Quantum Max Cut on a graph with 6 vertices and 10 edges

On 6 qubits, hᵢⱼ = (1 − SWAPᵢⱼ)/2 projects on a singlet. Bound the top eigenvalue λ of Σ hᵢⱼ over the 10 edges 1–2, 1–6, 2–3, 2–4, 2–5, 3–4, 3–6, 4–5, 4–6, 5–6.

Bounds are rounded outwards (lower ones down, upper ones up). Percentages come from the printed bounds, and the share of λ that the matching achieves is rounded down.

Any state's score bounds λ from below. A maximum cut, {1,3,4,5} | {2,6}, misses 3–4, 4–5, and scores 8/2 as a product state. Singlets on the matching 1–6, 2–5, 3–4 leave 1/4 on the other edges, and score 3 + 7/4 = 4.75.

From above, a star of d edges has Σh ≤ (d+1)/2, so the positive parts of 2⟨h⟩ − 1 form a fractional matching. Its dual, yᵢ + yⱼ ≥ 1 with y = 1 on {2,4,6} (0 elsewhere), gives λ ≤ (10 + 3)/2 = 6.5.

Squares of Hermitian operators are nonnegative, and expand by h² = h and {hᵢⱼ, hᵢₖ} = (hᵢⱼ + hᵢₖ − hⱼₖ)/2. Images are under the 4 symmetries generated by (3 5) and (2 6).
  (3 − 2(h₁₂ + h₁₆))² = 9 − 6(h₁₂ + h₁₆) − 2h₂₆, weight 21
  (4 − 2(h₁₂ + h₂₃ + h₂₅) − h₂₄)² = 16 − 7(h₁₂ + h₂₃ + h₂₅) − 4h₂₄ − 2(h₁₃ + h₁₅ + h₃₅) − (h₁₄ + h₃₄ + h₄₅), weight 15, 2 images
  (8 − 4(h₂₃ + h₃₆) − 5h₃₄)² = 64 − 30(h₂₃ + h₃₆) − 35h₃₄ − 10(h₂₄ + h₄₆) − 8h₂₆, weight 2, 2 images
  (3 − 2(h₂₃ + h₂₄ + h₃₄))² = 9 − 6(h₂₃ + h₂₄ + h₃₄), weight 11, 4 images
The weighted sum is ≥ 0, with constant 21×9 + 2×15×16 + 2×2×64 + 4×11×9 = 1321. Dropping non-edges, each coefficient of −h should reach 231:
  1–2, 1–6: 21×6 + 15×7 = 231
  2–3, 2–5, 3–6, 5–6: 15×7 + 2×30 + 11×6 = 231
  2–4, 4–6: 15×4 + 2×2×10 + 2×11×6 = 232
  3–4, 4–5: 2×15×1 + 2×35 + 2×11×6 = 232
So λ ≤ 1321/231 < 5.7187.

Diagonalization certifies 5.49999 ≤ λ ≤ 5.50001. Measured from the lower end, the stars are 18% off and these squares 4.0%. At level k of a hierarchy, a semidefinite program finds the best sum of squares of degree-k polynomials in Paulis or swaps:
  Pauli level 1 (8 moments): λ ≤ 7.3751, 34% off
  swap level 1 (25 moments): λ ≤ 5.50001, <0.001% off
  Pauli level 2 (25 moments): λ ≤ 5.50001, <0.001% off
  swap level 2 (31 moments): λ ≤ 5.50001, <0.001% off

Total spin 3 scores 0. For each lower total spin S, the top eigenvalue, and its bound from swap level 1 with ⟨hS²⟩ = S(S+1)⟨h⟩ imposed:
  S = 2, irrep [5,1], dimension 6 − 1 = 5: 3; bound 3.001
  S = 1, irrep [4,2], dimension 15 − 6 = 9: 5; bound 5.001
  S = 0, irrep [3,3], dimension 20 − 15 = 5: 5.5; bound 5.501
Only S = 0 has a bound reaching λ.

By the printed squares alone, the matching achieves 4.75/5.7187 ≥ 83.0% of λ.